Exactly solvable pieces for the spin-3/2 Heisenberg model on the bilayer square lattice, J = (1, 3/4)

Spins 3/2 sit on the infinite bilayer square lattice. Its 2D cell has two sites (A1, A2), and A1(1,0) is A1 shifted by (1,0) cells. Each cell's five bonds form two symmetry classes:
class 1, J₁ = 1: A1–A1(1,0), A1–A1(0,1), A2–A2(1,0), A2–A2(0,1) (in a layer, making separate nets)
class 2, J₂ = 3/4: A1–A2 (rungs, making dimers)
H = Σ J Sᵢ·Sⱼ counts each bond once, with ħ = 1. Bound the ground-state energy per site, e.

Decimal bounds are rounded outwards (lower ones down, upper ones up). Gaps and percentages come from the printed numbers.

Let cₖ be the mean of ⟨S·S⟩ over class k. The classes have 2 and 1/2 bonds per site, so e = 2c₁ + (3/8)c₂. An operator inequality on a small piece, averaged over its symmetry copies, constrains c₁ and c₂ in any state. Minimizing e under such constraints gives a lower bound. A piece's sites are numbered as listed, and a sum of spins shares its letter with its quantum number.

Single bonds allow −15/4 ≤ c₁, c₂ ≤ 9/4, so e ≥ −285/32, with the optimum c = (−15/4, −15/4).

Stars.
(a) On the four-arm star {A1, A1(1,0), A1(−1,0), A1(0,1), A1(0,−1)}, K = S₂+S₃+S₄+S₅ and T = S₁+K give S₁·K = (1/2)T(T+1) − (1/2)K(K+1) − 15/8, with minimum −21/2 at (K, T) = (6, 9/2) (next −9 at (5, 7/2), then −15/2 at (4, 5/2)). Its four bonds of class 1 give 4c₁ ≥ −21/2, which the last optimum's −15 violates.
(b) On the five-arm star {A1, A2, A1(1,0), A1(−1,0), A1(0,1), A1(0,−1)}, K = S₂+…+S₆ and T = S₁+K give S₁·K = (1/2)T(T+1) − (1/2)K(K+1) − 15/8, with minimum −51/4 at (K, T) = (15/2, 6) (next −45/4 at (13/2, 5), then −39/4 at (11/2, 4)). Its bonds 1–3, 1–4, 1–5, 1–6 (class 1) and 1–2 (class 2) give 4c₁ + c₂ ≥ −51/4, which the last optimum's −75/4 violates.
By (a) and (b), e = (1/8)(4c₁) + (3/8)(4c₁ + c₂) ≥ −21/16 − 153/32 = −195/32, now at c = (−21/8, −9/4).

Complete multipartite pieces.
(c) On the square {A1, A2(1,0), A2, A1(1,0)} (opposite corners first), K = S₁+S₂, L = S₃+S₄ and T = K+L give K·L = (1/2)T(T+1) − (1/2)L(L+1) − (1/2)K(K+1), with minimum −12 at (K, L, T) = (3, 3, 0) (next −11 at (3, 3, 1)). Its bonds 1–4, 2–3 (class 1) and 1–3, 2–4 (class 2) give 2c₁ + 2c₂ ≥ −12, which the last optimum's −39/4 satisfies.
They gain nothing, as c = (−21/8, −9/4) still satisfies both inequalities kept for these pieces. The other is 4c₁ ≥ −12, from equal weights on the square {A1, A1(1,1), A1(1,0), A1(0,1)} (opposite corners first).

Trial states give upper bounds.
Put A2 down and A1 up, reversing with each step along the first or second axis. Then 4 of 4 and 1 of 1 bonds are antiparallel, so c = (−9/4, −9/4) and e ≤ −171/32 = −5.34375.
On each antiparallel bond, with i up and j down, now apply exp(−2iθ SˣᵢSʸⱼ), and write s = sin θ, u = cos θ. These gates commute, and a partner of spin S shortens a site's mean spin by u^(2S). Summing 2S over a site's partners gives m = 15. With g = uᵐ⁻¹, a gated bond's ⟨S·S⟩ is multiplied by gᵢgⱼ + s(gᵢ + gⱼ):
  c₁ = −(9/4)u²⁸ − (9/2)su¹⁴
  c₂ = −(9/4)u²⁸ − (9/2)su¹⁴
At s = 0.07, c ≈ (−2.4048, −2.4048) and e ≤ −5.7114.

Each row keeps the pieces above it, except in the last column. Gaps run from the exact fractions above to the −5.7114 of the gated state, relative to its magnitude.
pieces added | inequalities kept for these pieces (the strongest for each left side) | e ≥ | gap | e ≥ from these and single bonds
single bonds | 4 | −8.9063 | 56% | −8.9063
stars | 5 | −6.0938 | 6.7% | −6.0938
complete multipartite pieces | 2 | −6.0938 | 6.7% | −7.1250
The last column also rests on:
  for complete multipartite pieces, e = (3/16)(2c₁ + 2c₂) + (13/32)(4c₁) ≥ −9/4 − 39/8 = −57/8
Of the inequalities kept in all rows together, three aren't printed above, as no bound in the table needs them.

So −6.0938 ≤ e ≤ −5.7114. The gated state leaves slack 0.8808 in (a) and 0.7260 in (b). Multiplied by 1/8 and 3/8, that is 29% and 71% of the gap of 0.3824. With e ≤ −5.7114, single bonds and the lettered inequalities force −2.625 ≤ c₁ ≤ −2.152; c₂ ≤ −1.230.

Varying J₂ alone needs no new inequality. The bound is then a broken line:
J₂ | optimal c | e ≥
0 to 1 | (−21/8, −9/4) | −21/4 − (9/8)J₂
1 to 2 | (−9/4, −15/4) | −9/2 − (15/8)J₂